Sturmian bounds for Li₇H₈²⁸⁺ as a centred octahedron with a larger concentric cube

Nucleus 1 (charge 3) is at the origin; nuclei 2–7 (charge 3) are 0.8 from the origin along ±x, ±y and ±z; nuclei 8–15 (charge 1) are 1.2 from the origin along (±1,±1,±1). They are held fixed. An electron in ℝ³, at distances r₁, …, r₁₅ from them, has H = −½Δ − 3/r₁ − … − 3/r₇ − 1/r₈ − … − 1/r₁₅ in atomic units. We enclose its ground energy E.

Bounds are rounded outwards (lower ones down, upper ones up), and the ratios Mv/v up for E's lower bound and down for its upper one. Gaps and percentages of −E come from the printed bounds.

The point group Oh makes the sites within {2–7} and {8–15} equivalent. The table gives the distances Rᵢⱼ, the potential of the other charges Zⱼ, and ⟨H⟩ (rounded up) in each nucleus's own 1s orbital. Distances, overlaps and matrices are shown rounded, but used unrounded.
site | to 1 | to 2–7 | to 8–15 | Σ Zⱼ/Rᵢⱼ | 1s energy
1 | – | 0.8 (×6) | 1.2 (×8) | 29.2 | −33.0
2 | 0.8 | 1.13 (×4), 1.6 | 0.986 (×4), 1.79 (×4) | 22.5 | −26.8
8 | 1.2 | 0.986 (×3), 1.79 (×3) | 1.39 (×3), 1.96 (×3), 2.4 | 20.8 | −17.4
Site 1 gives E ≤ −33.0, and merging all 29 units of charge gives E ≥ −420.5.

In the inner product of −½Δ + k²/2, k/rᵢ = Σₙ Pᵢₙ/n, where Pᵢₙ projects on the n² Sturmians of shell n about site i (hydrogen orbitals, all with exponent k). So H ≥ −k²/2 exactly when K = Σ ZᵢPᵢₙ/n is at most k (Birman–Schwinger). Past shell N, replacing 1/n by 1/(N+1) raises K and gives a lower bound on E, while replacing it by 0 gives an upper bound. As Σₙ Pᵢₙ = 1, either leaves a finite matrix.

For N = 1, K ≤ 14.5 + ½Σ ZᵢPᵢ₁, and that sum's nonzero eigenvalues are those of Mᵢⱼ = S(Rᵢⱼ)Zⱼ, with the overlap S(R) = (1+kR)e^(−kR). For a positive v, the top one lies between the least and greatest (Mv)ᵢ/vᵢ (Collatz–Wielandt). At k = 16.2, S(0.8) = 3.3×10⁻⁵ and the rest are under 0.0005. With v = 1 the greatest ratio is 3.001. So K ≤ 14.5 + 3.001/2 ≤ 16.2, and E ≥ −131.22.
For the upper bound, K ≥ Σ ZᵢPᵢ₁. At k = 4.3, S(0.8) = 0.142, S(0.986) = 0.076, S(1.13) = 0.045, S(1.2) = 0.035, S(1.39) = 0.018, S(1.6) = 0.0081, S(1.79) = 0.0040, S(1.96) = 0.0021 and the rest are under 0.0005. Here are M, with its columns summed over equivalent sites, and a v:
M | 1 | 2–7 | 8–15 | v | Mv/v
1 | 3 | 2.563 | 0.283 | 7 | 4.504
2 | 0.427 | 3.567 | 0.318 | 4 | 4.394
8 | 0.106 | 0.717 | 1.061 | 1 | 4.669
So K reaches 4.394 ≥ 4.3, and E ≤ −9.245.

More shells, with k tuned, give these bounds in interval arithmetic. Only functions invariant under Oh are needed, as the ground state is positive.
N | functions | tail 29/(N+1) | lower | upper | gap/(−E) | time
1 | 3 | 29/2 | −129 | −9 | 358% | 60 ms
2 | 8 | 29/3 | −68.2 | −14.6 | 160% | 60 ms
3 | 15 | 29/4 | −45.7 | −20.3 | 76% | 70 ms
4 | 25 | 29/5 | −36.9 | −25.4 | 34% | 40 ms
6 | 59 | 29/7 | −34.0 | −31.7 | 6.9% | 60 ms
8 | 114 | 29/9 | −33.65 | −33.26 | 1.2% | 60 ms
12 | 306 | 29/13 | −33.548 | −33.457 | 0.27% | 0.5 s
16 | 643 | 29/17 | −33.529 | −33.491 | 0.11% | 1.5 s
20 | 1164 | 29/21 | −33.523 | −33.502 | 0.063% | 3.4 s
From N = 12 to 20 the gap falls like N^−2.9. The upper bound passes site 1's −33.0 by N = 8. An uncertified Ritz calculation in 513 Gaussians gives −33.513.

A cut only misprices the weight beyond it. Here, uncertified, are the N = 20 trial state's weights ⟨Pᵢₙ⟩ in percent, the Gaussians' ⟨1/rᵢ⟩ = −∂E/∂Zᵢ, and the same derivative of the N = 2 lower bound.
site | n=1 | 2 | 3 | 4 | 5 | 6 | 7 | 8 | n>8 | ⟨1/rᵢ⟩ | at N=2
1 | 43.0 | 36.4 | 15.2 | 3.9 | 1.0 | 0.2 | 0.1 | <0.1 | 0.2 | 3.22 | 7.73
2 | 1.8 | 6.1 | 17.4 | 31.6 | 29.0 | 10.4 | 1.3 | 0.6 | 1.8 | 1.26 | 4.53
8 | <0.1 | 0.3 | 2.4 | 9.7 | 22.3 | 29.5 | 21.7 | 8.8 | 5.3 | 0.831 | 3.88
So ⟨−½Δ⟩ ≈ −33.51 + 3×3.22 + 18×1.26 + 8×0.831 ≈ 5.5. Cutting only some sites from 16 shells to 2 drops the lower bound from −33.53 to −48.05 for {2–7} (43% of −E), −41.04 for {8–15} (22%) and −33.63 for {1} (0.30%).

Multiplying every length by t, at N = 16, with the nuclear repulsion U ≥ 329.6/t:
t | E | gap/(−E) | E + U at least
0.25 | [−102.355, −102.340] | 0.015% | 1216
0.5 | [−59.556, −59.537] | 0.032% | 599
0.75 | [−42.633, −42.606] | 0.063% | 396
1 | [−33.529, −33.491] | 0.11% | 296
1.25 | [−27.857, −27.801] | 0.20% | 235
1.5 | [−24.006, −23.923] | 0.35% | 195
2 | [−19.17, −18.99] | 0.95% | 145
E rises with t (Lieb–Simon), so each row's lower bound holds out to the next, starting from −420.5 at t = 0. That keeps E + U above Li²⁺'s −4.5 for all t ≤ 2.